A spin-1 Coulomb problem with Rashba coupling

In effective atomic units, H = ½p² + 0.4(S_xp_y − S_yp_x) − 1/r, with spin-1 matrices S. Enclose E, the lowest level with J_z = L_z + S_z = 0 and even parity in z, in the 3D continuum.

Bounds are rounded outwards (lower ones down, upper ones up), and each ε up to which W ≥ 0 is proved is rounded down. Gaps and percentages come from the printed numbers.

Without the attraction, H₀ has the lowest band ½p² − √((0.4p_y)² + (0.4p_x)²). Its minimum is at |p| = 0.4, where the energy is E₀ = −0.4²/2 = −0.08.

Absorbing the coupling into a matrix gauge field costs at most (0.16 + 0.16)/2, so the diamagnetic inequality gives E ≥ −0.5 − 0.16 = −0.66. Giving 0.355p² to the attraction puts its lowest level in this sector, n = 1, at −0.5/0.71. Then the band of H₀ − 0.355p² starts at −0.4²/0.58 = −8/29. Together, E ≥ −0.9801. From above, the trial function e^(−λr) with nℓ, m, spin = 1s, 0, 0 has ⟨H⟩ = 0.5λ² − λ, and λ = 1 gives E ≤ −0.5.

To prove E ≥ ε, show that H − ε has no negative eigenvalue. For a share t of the kinetic energy, write H − ε = [t(p² + λ²)/2 − 1/r] + W. The bracket is diagonal in the Sturmians, which are Coulomb functions with the common exponent λ and ⟨1/r⟩ = 1. Its entries are tλn − 1, with n = radial nodes + ℓ + 1, so only the first few are negative. If W ≥ 0, then W ≥ WP(PWP)⁻¹PW for any projector P (Aronszajn), and with P on a few Sturmians that leaves a finite matrix. For one function φ, with w = ⟨s, Wφ⟩ on each Sturmian s, the determinant changes sign, so that one negative eigenvalue is lifted, if ⟨φ, Wφ⟩ + Σw²/(tλn − 1) < 0. Sturmians left out of a table have w = 0.

Take t = 0.64, λ = 1.2 and ε = −0.687. Then the band of H₀ − 0.32p² starts at −0.4²/0.72 = −2/9. That is at least ε + tλ²/2 = −0.2262, so W ≥ 0. For the single Sturmian φ with nℓ, m, spin = 1s, 0, 0,
  Wφ = [0.432/r − 0.033 + 0.4(S_xp_y − S_yp_x)]φ.
The table has each operator's element between s and φ at λ = 1. By scaling, w is their sum with the weights −0.033/1.2 = −0.0275 and 0.4, plus 0.432 for s = φ.
s (nℓ, m, spin) | overlap | S_xp_y − S_yp_x | w | tλn − 1 | w²/(tλn − 1)
1s, 0, 0 | 1 | 0 | 0.40450 | −0.232 | −0.70526
2s, 0, 0 | −√2/2 | 0 | 0.019445 | 0.536 | 7.05e-4
2p, 1, −1 | 0 | −√2/2 | −0.28284 | 0.536 | 0.14925
2p, −1, +1 | 0 | −√2/2 | −0.28284 | 0.536 | 0.14925
The last column and ⟨φ, Wφ⟩ = 0.40450 add up to −0.0016 < 0. That lifts the bracket's only negative entry, so E ≥ −0.687.

A mixture φ = Σ c·s does better, at t = 0.66, λ = 1.1 and ε = −0.646. Then the band of H₀ − 0.33p² starts at −0.4²/0.68 = −4/17. That covers ε + tλ²/2 = −0.2467. With ⟨X⟩ for ⟨s, Xφ⟩ at λ = 1.1,
  w = ⟨s, Wφ⟩ = 0.374·n·c + 0.041⟨1⟩ + 0.4⟨S_xp_y − S_yp_x⟩.
s (nℓ, m, spin) | c | ⟨1⟩ | ⟨S_xp_y − S_yp_x⟩ | w | tλn − 1 | w²/(tλn − 1)
1s, 0, 0 | 20 | 18.18 | −7.071 | 5.397 | −0.274 | −106.3
2s, 0, 0 | 0 | −11.743 | 0 | −0.4815 | 0.452 | 0.51
2p, 1, −1 | 5 | 9.091 | −15.13 | −1.939 | 0.452 | 8.318
2p, −1, +1 | 5 | 9.091 | −15.13 | −1.939 | 0.452 | 8.318
3s, 0, 0 | −1 | −2.7273 | 4.0825 | 0.3992 | 1.178 | 0.14
3p, 1, −1 | 0 | −4.545 | 0 | −0.1863 | 1.178 | 0.029
3p, −1, +1 | 0 | −4.545 | 0 | −0.1863 | 1.178 | 0.029
3d, 0, 0 | 1 | 2.727 | −5.774 | −1.076 | 1.178 | 0.9828
4s, 0, 0 | 0 | 1.5746 | 0 | 0.06456 | 1.904 | 0.0022
4p, 1, −1 | 0 | 0 | 1.4736 | 0.5894 | 1.904 | 0.18
4p, −1, +1 | 0 | 0 | 1.4736 | 0.5894 | 1.904 | 0.18
4d, 0, 0 | 0 | −1.1134 | 0 | −0.04565 | 1.904 | 0.0011
4f, 1, −1 | 0 | 0 | −1.3416 | −0.5366 | 1.904 | 0.15
4f, −1, +1 | 0 | 0 | −1.3416 | −0.5366 | 1.904 | 0.15
Here Σ cw = 87.07 and the last column sums to −87.31. Their total is negative, so E ≥ −0.646.

Now P takes all Sturmians with n ≤ N. The upper bound is Rayleigh–Ritz's in the same shells, with its own λ, and both are checked in interval arithmetic.
N | functions | λ | t | lower | upper | gap/binding | seconds, given λ
1 | 1 | 1.2 | 0.64 | −0.687 | −0.50 | 0.33 | 0.007
2 | 4 | 1.1 | 0.668 | −0.6458 | −0.6355 | 0.018 | 0.009
3 | 8 | 1.1 | 0.666 | −0.64297 | −0.64221 | 0.0014 | 0.01
5 | 21 | 1.1 | 0.666 | −0.64280573 | −0.6428038 | 3.4e-6 | 0.01
7 | 40 | 1.1 | 0.66 | −0.6428053712 | −0.6428053673 | 6.9e-9 | 0.01
The binding energy obeys 0.5628053673 ≤ E₀ − E ≤ 0.5628053712, and relative gaps use its lower end. The earlier lower bounds fall short of the best upper one by 3.1% (diamagnetic inequality), 60% (shared kinetic energy), 7.9% (one-function projection) and 0.57% (mixture).

Perturbation theory from −1/2 adds −0.16 (ℓ = 1) at second order. Its total, −0.6600, is below the best lower bound by 3.1% of the binding energy.

At N = 3 and λ = 1.1, a small t leaves more Sturmians with tλn < 1, and a large t makes W ≥ 0 fail sooner:
t | 1/(tλ) | W ≥ 0 is proved up to ε = | lower
0.07 | 13.0 | −0.1284 | none found
0.2 | 4.55 | −0.2210 | none found
0.4 | 2.27 | −0.3754 | −0.6445
0.666 | 1.37 | −0.6425 | −0.64297
0.83 | 1.10 | −0.9728 | −0.973

The best Ritz function's moments (uncertified), with the first trial's in brackets, are ⟨1/r⟩ ≈ 1.02 (1.00), ⟨r⟩ ≈ 1.45 (1.50) and ⟨S_xp_y − S_yp_x⟩ ≈ −0.654 (0). The weights of ℓ = 0, 1 and 2 are 0.8122, 0.1815 and 0.0059, with the rest at higher ℓ.

Other levels, bounded the same way:
sector | level | lower | upper | level − E ≥ | ≤
J_z = 1, even in z | 1 | −0.58512 | −0.58511 | 0.05768 | 0.05770
J_z = 2, even in z | 1 | −0.26235 | −0.26233 | 0.38045 | 0.38048
J_z = 0, odd in z | 1 | −0.23960 | −0.23958 | 0.40320 | 0.40323

The sector's lowest level of H + g(S_xp_y − S_yp_x) is concave in g, and its slope is the mean ⟨S_xp_y − S_yp_x⟩. So the chords between lower bounds at ±g and E ≤ −0.6428053673 enclose that mean.
g | lower at g | lower at −g | mean ≥ | ≤
0.1 | −0.7140871975 | −0.5836900273 | −0.72 | −0.59
0.01 | −0.6494106776 | −0.6363212015 | −0.661 | −0.648
0.001 | −0.6434604754 | −0.6421514783 | −0.6552 | −0.6538